Completing the square for a well with exponential walls

(a) A particle on the line has H = −d²/dx² + V with V = 4e^(−3x) + 2e^(2x) (ħ²/2m = 1). E₀ is its lowest energy. Bound E₀ from below by factorizing H, and from above by a trial state.
(b) As in (a), with V = 4e^(−3x) + 9e^(2x).

Bounds are rounded outwards (lower ones down, upper ones up). Gaps, and the percentages by which bounds miss, come from the rounded numbers as printed.

(a) Put y = e^(−x) > 0, so that y′ = −y and V = 4y³ + 2/y².

For real W(x), integrating ‖ψ′ + Wψ‖² by parts gives H = A†A + U, with A = d/dx + W and U = V + W′ − W². As A†A ≥ 0, E₀ ≥ inf U, and a number lies under U if the difference can be written with no negative term.

With W = ay, U = 4y³ − a²y² − ay + 2/y², and inf U is largest near a = −0.623. For W = −y,
  W′ = y and W² = y²
  U = 4y³ − y² + y + 2/y²
  y²(U − 5) = 4y⁵ − y⁴ + y³ − 5y² + 2 = y(y − 3/4)²(4y² + 5y + 25/4) + (25/16)(y − 9/8)² + 23/1024 ≥ 0
so E₀ ≥ 5.

With W = by + a/y, U = 4y³ − b²y² − by − 2ab + a/y + (2 − a²)/y², and inf U is largest near a = 1.41 and b = −2.37. For W = 7/(5y) − 12y/5,
  W′ = 12y/5 + 7/(5y) and W² = 144y²/25 − 168/25 + 49/(25y²)
  U = 4y³ − 144y²/25 + 12y/5 + 168/25 + 7/(5y) + 1/(25y²)
  y²(U − 87/10) = 4y⁵ − 144y⁴/25 + 12y³/5 − 99y²/50 + 7y/5 + 1/25 = y(y − 9/10)²(4y² + 36y/25 + 219/125) + (9/1250)(y − 2)² + 121y/12500 + 7/625 ≥ 0
so E₀ ≥ 87/10 = 8.7.

Upper bound. The mean energy of any trial state is at least E₀. Take ψ = φ = y⁵ e^(−6y), so that ψ′/φ = 6y − 5. Averaging over the normalized φ², ⟨yⁿ⁺¹⟩/⟨yⁿ⟩ = (n + 10)/12, so ⟨1/y²⟩ = 2, ⟨y⟩ = 5/6, ⟨y²⟩ = 55/72 and ⟨y³⟩ = 55/72. Then
  kinetic = ⟨36y² − 60y + 25⟩ = 55/2 − 50 + 25 = 5/2
  potential = ⟨4y³ + 2/y²⟩ = 55/18 + 4 = 127/18
and E₀ ≤ 5/2 + 127/18 = 86/9 < 9.56.

So 8.70 ≤ E₀ ≤ 9.56, a gap of 20% of the zero-point energy (4.27). Numerically (uncertified) E₀ ≈ 9.447. On the same scale the lower bounds 5.00 and 8.70 miss it by 104% and 17%, and the upper by 2.6%. In the numerical state, and for the last W, ⟨A†A⟩ makes up 8% of E₀ − 87/10 and ⟨U − 87/10⟩ the other 92%.

(b) Put y = e^(−x) > 0, so that y′ = −y and V = 4y³ + 9/y².

With W = a/y, U = 4y³ + a/y + (9 − a²)/y², and inf U is largest near a = 0.543. For W = 1/y,
  W′ = 1/y and W² = 1/y²
  U = 4y³ + 1/y + 8/y²
  y²(U − 12) = 4y⁵ − 12y² + y + 8 = y(y − 1)²(4y² + 8y + 12) + 4(y − 11/8)² + 7/16 ≥ 0
so E₀ ≥ 12.

With W = by + a/y, U = 4y³ − b²y² − by − 2ab + a/y + (9 − a²)/y², and inf U is largest near a = 3.00 and b = −2.67. For W = 3/y − 5y/2,
  W′ = 5y/2 + 3/y and W² = 25y²/4 − 15 + 9/y²
  U = 4y³ − 25y²/4 + 5y/2 + 15 + 3/y
  y(U − 145/8) = 4y⁴ − 25y³/4 + 5y²/2 − 25y/8 + 3 = y(y − 1)²(4y + 7/4) + 2(y − 39/32)² + 15/512 ≥ 0
so E₀ ≥ 145/8 > 18.12.

Upper bound. Take ψ = φ = y^(13/2) e^(−6y), so that ψ′/φ = 6y − 13/2. Averaging over the normalized φ², ⟨yⁿ⁺¹⟩/⟨yⁿ⟩ = (n + 13)/12, so ⟨1/y²⟩ = 12/11, ⟨y⟩ = 13/12, ⟨y²⟩ = 91/72 and ⟨y³⟩ = 455/288. Then
  kinetic = ⟨36y² − 78y + 169/4⟩ = 91/2 − 169/2 + 169/4 = 13/4
  potential = ⟨4y³ + 9/y²⟩ = 455/72 + 108/11 = 12781/792
and E₀ ≤ 13/4 + 12781/792 = 15355/792 < 19.39.

So 18.12 ≤ E₀ ≤ 19.39, a gap of 19% of the zero-point energy (6.53). Numerically (uncertified) E₀ ≈ 19.283. On the same scale the lower bounds 12.00 and 18.12 miss it by 112% and 18%, and the upper by 1.6%. In the numerical state, and for the last W, ⟨A†A⟩ makes up 15% of E₀ − 145/8 and ⟨U − 145/8⟩ the other 85%.